A donor off centre in a square quantum well in a magnetic field

An electron between hard walls at z = 0 and 1.5 has H = ½(p + A)² − 1/r, with r measured from z = 0.5625 on the axis, and A = 2.5(−y, x), in effective atomic units. In the continuum, enclose E, the lowest level with L_z = 0, measured from (2/9)π² + 2.5.

Bounds are rounded outwards (lower ones down, upper ones up), with the costs Δ rounded down, and θ and the lowest K up. Percentages come from the printed bounds, and the one after “at most” is rounded up.

With ρ the distance in the plane, 1/r ≤ 1/ρ, and dropping the diamagnetic term gives the two-dimensional level n = 1/2, E ≥ −2 − 2.5, the last term being B(L_z − 1)/2.

Subband n is sin(nπz/1.5). The next six subbands, 2, 3, 4, 5, 6 and 7, cost 3, 8, 15, 24, 35 and 48 times (2/9)π² more than the lowest, or at least Δ = 6.57, 17.5, 32.8, 52.6, 76.7 and 105. Hydrogen's ground state and the diamagnetic inequality give ⟨1/r⟩ ≤ √(2⟨K⟩) for the whole kinetic energy K. The ratio of that bound to K's excess over the threshold falls as K grows. So in the higher subbands it is greatest at their lowest K, about 11.3, where it's √22.6/6.57 ≤ θ = 0.73. So 0.27Δ is left after the attraction. Let V(ρ) be the elements of 1/r from the lowest subband, with V₁ the diagonal one. Keeping that subband alone, the planar well of depth V₁ bounds E from above. Completing a square with each higher subband's remaining cost gives the deeper well W = V₁ + ΣV²/(0.27Δ), which bounds it from below. The table shows three of the V. Its W sums five, unrounded, and charges the rest of the variance to the sixth Δ.
ρ | 1/ρ | V₁ | V to 2 | V to 3 | V to 4 | variance of 1/r | W | 0.84/ρ − 0.38 + 3.125ρ²
0.06 | 16.7 | 5.81 | 2.5 | −1.5 | −2.4 | 19 | 10.6 | 13.6
0.08 | 12.5 | 5.18 | 2.0 | −1.3 | −1.8 | 11 | 8.33 | 10.1
0.1 | 10.0 | 4.70 | 1.7 | −1.1 | −1.4 | 7.0 | 6.88 | 8.05
0.2 | 5.00 | 3.28 | 0.85 | −0.57 | −0.50 | 1.3 | 3.78 | 3.95
0.3 | 3.33 | 2.53 | 0.48 | −0.34 | −0.21 | 0.40 | 2.69 | 2.70
0.4 | 2.50 | 2.06 | 0.30 | −0.22 | −0.094 | 0.15 | 2.12 | 2.22
0.6 | 1.67 | 1.50 | 0.13 | −0.10 | −0.023 | 0.029 | 1.51 | 2.15
0.9 | 1.11 | 1.05 | 0.051 | −0.041 | −0.0033 | 0.0044 | 1.05 | 3.08
1 | 1.00 | 0.954 | 0.039 | −0.032 | −0.0017 | 0.0026 | 0.955 | 3.59
The last column is proved to exceed W, so E ≥ −2.5 + 0.38 − 0.84²/(2·0.5²) ≥ −3.54. The mean squared separation along z is 2.25·(19/192 − 0.5/π²) ≈ 0.10867, so far out V₁ ≈ 1/ρ − 0.0543/ρ³.

Fine staircases put V₁'s level between −2.085 and −2.068, so E ≤ −2.068. All the V² add up to the variance of 1/r in the lowest subband, so W's sum can stop after a few terms, with the remainder charged to the next Δ:
terms | next Δ | lower | gap/binding | seconds
0 | 6.57 | −3.586 | 73% | 0.5
1 | 17.5 | −2.752 | 33% | 0.6
2 | 32.8 | −2.607 | 26% | 0.5
3 | 52.6 | −2.572 | 24% | 0.5
5 | 105 | −2.546 | 23% | 0.5
So one subband misses at most 24% of the binding energy, which is taken at the upper bound. The staircases' own error is 3.6% of the last gap.

The one-subband state has ⟨ρ⟩ ≈ 0.480 and ⟨V₁⟩ ≈ 2.20, and ⟨V²⟩/Δ is 0.51/6.57 ≈ 0.078 for 2, 0.21/17.5 ≈ 0.012 for 3, 0.37/32.8 ≈ 0.011 for 4, 0.023/52.6 ≈ 4.4e-4 for 5 and 0.088/76.7 ≈ 0.0011 for 6 (uncertified).

Moving the donor (at the centre only odd n couple):
its z | θ | lower | upper | gap/binding
0.75 | 0.39 | −2.314 | −2.195 | 5.4%
0.5625 | 0.73 | −2.546 | −2.068 | 23%
0.375 | 0.73 | −2.319 | −1.760 | 32%
0.1875 | 0.73 | −1.675 | −1.417 | 18%
0 | 0.73 | −1.2340 | −1.1457 | 7.7%
−0.375 | 0.73 | −0.8475 | −0.8194 | 3.4%